Consistent marginals for the spin-½ Heisenberg chain with a field along z

Each site n ∈ ℤ has a spin Sₙ of length ½ (ħ = 1), and

H = Σₙ [Sₙ·Sₙ₊₁ − 1.5 Sᶻₙ].

Bound the ground-state energy per site, e, by requiring a cluster's density matrix to look translation invariant.

Gaps and percentages come from the printed, rounded numbers.

On S₁…S₄, sharing each term equally among its copies gives

K = (1/3) (S₁·S₂ + S₂·S₃ + S₃·S₄) − (3/8) (Sᶻ₁ + Sᶻ₂ + Sᶻ₃ + Sᶻ₄),

whose translates add up to H. The lowest sectors of K begin at −0.539 for total Sᶻ = 0 (6 states), −(11 + 4√2)/24 ≈ −0.69404 for 1 (4) and −0.5 for 2 (1). So e ≥ −0.6941 (bounds are verified and rounded outwards). Averaged over translations, the true state has the same reduced density matrix (marginal) on S₁S₂S₃ and S₂S₃S₄, and minimizing ⟨K⟩ under that condition raises the bound to −0.625. To see what matters, each row below requires one more operator to have the same mean on all its copies in the cluster. Each was picked for its gain and simplicity, from up to 13 tried at that step.

operator | copies' means in the previous optimal density matrix | e ≥ | part of the full gain so far
Sᶻₙ | 0.43, 0.07, 0.07, 0.43 | −0.625 | 100%

The multipliers of these conditions add terms that cancel between translates. Rounded, they give the certificate

K′ = 0.3 S₁·S₂ + 0.4 S₂·S₃ + 0.3 S₃·S₄ − 0.2 Sᶻ₁ − 0.55 Sᶻ₂ − 0.55 Sᶻ₃ − 0.2 Sᶻ₄.

On ↑↑↑↓, ↑↑↓↑, ↑↓↑↑, ↓↑↑↑ the matrix is [[−0.45, 0.15, 0, 0], [0.15, −0.3, 0.2, 0], [0, 0.2, −0.3, 0.15], [0, 0, 0.15, −0.45]]. The lowest sectors of K′ begin at −0.594 for total Sᶻ = 0, −(19 + √37)/40 ≈ −0.6271 for 1 and −0.5 for 2. So e ≥ −0.6271. The last row's −0.625 uses the multipliers before rounding, in a separate certificate.

On S₁…S₅, equal shares give −0.6523, and equal marginals on S₁…S₄ and S₂…S₅ give −0.6079.

operator | copies' means in the previous optimal density matrix | e ≥ | part of the full gain so far
Sᶻₙ | 0.46, 0.24, 0.10, 0.24, 0.46 | −0.6108 | 93%
Sₙ·Sₙ₊₁ | −0.336, −0.291, −0.291, −0.336 | −0.6079 | 100%

Rounded, the multipliers of these conditions give

K″ = 0.18 S₁·S₂ + 0.32 S₂·S₃ + 0.32 S₃·S₄ + 0.18 S₄·S₅ − 0.12 Sᶻ₁ − 0.38 Sᶻ₂ − 0.5 Sᶻ₃ − 0.38 Sᶻ₄ − 0.12 Sᶻ₅.

The lowest sectors of K″ begin at −0.60881 for total Sᶻ = ½, −0.607 for 3/2 and −0.5 for 5/2. So e ≥ −0.6089. The last row's −0.6079 uses the multipliers before rounding, in a separate certificate.

Matrix-product states of bond dimension χ give e ≤ −0.588 (χ = 2), −0.5928 (χ = 4), −0.5934 (χ = 8) and −0.5935 (χ = 16 to 32). The best product state found has −0.5312, so the correlation energy is about 0.0623. The table's three lower bounds impose no condition, equal means for the terms of H, and equal marginals. The gap from the third to −0.5935 is given relative to the correlation energy.

cluster | states | no condition | terms of H | marginals | gap | time
S₁S₂ | 4 | −0.75 | −0.75 | −0.75 | 251% | 0.02 s
S₁S₂S₃ | 8 | −0.75 | −2/3 | −2/3 | 117% | 0.03 s
S₁…S₄ | 16 | −0.6941 | −0.625 | −0.625 | 51% | 0.04 s
S₁…S₅ | 32 | −0.6523 | −0.6079 | −0.6079 | 23% | 0.06 s
S₁…S₆ | 64 | −0.651 | −0.605 | −0.605 | 18% | 0.09 s
S₁…S₇ | 128 | −0.647 | −0.605 | −0.605 | 18% | 0.2 s
S₁…S₈ | 256 | −0.637 | −0.6009 | −0.6005 | 11% | 1 s

Hence −0.6005 ≤ e ≤ −0.5935. The lower bound comes from the marginals on S₁…S₈, by a separate certificate that is not printed. On S₁…S₈, operators outside H close 5% of the gap left at −0.6009.

uncertified mean | optimum on 4 spins | on 8 | trial state
Sₙ·Sₙ₊₁ | −0.250 | −0.242 | −0.251
Sᶻₙ | 0.250 | 0.239 | 0.229

The optimum has entropy under 0.01 bits on S₁…S₄ but 0.81 on S₁S₂S₃, a drop that no translation-invariant state can have. On S₁…S₈ the drop is 0.53 bits.

With coefficient g on O = Sᶻₙ, equal marginals within S₁…S₇ and freshly optimized trial states with χ ≤ 16 give:

g | e ≥ | e ≤ | product state | gap | ⟨O⟩ at the optimum | in the trial state
−0.375 | −0.465 | −0.451 | −0.268 | 7.7% | 0.071 | 0.044
−0.75 | −0.492 | −0.476 | −0.320 | 10% | 0.072 | 0.094
−1.5 | −0.605 | −0.5935 | −0.5312 | 18% | 0.214 | 0.229
−2.25 | −0.875001 | −0.874999 | −0.875000 | too little correlation energy | 0.500 | 0.500
−3 | −1.250001 | −1.249999 | −1.250000 | too little correlation energy | 0.500 | 0.500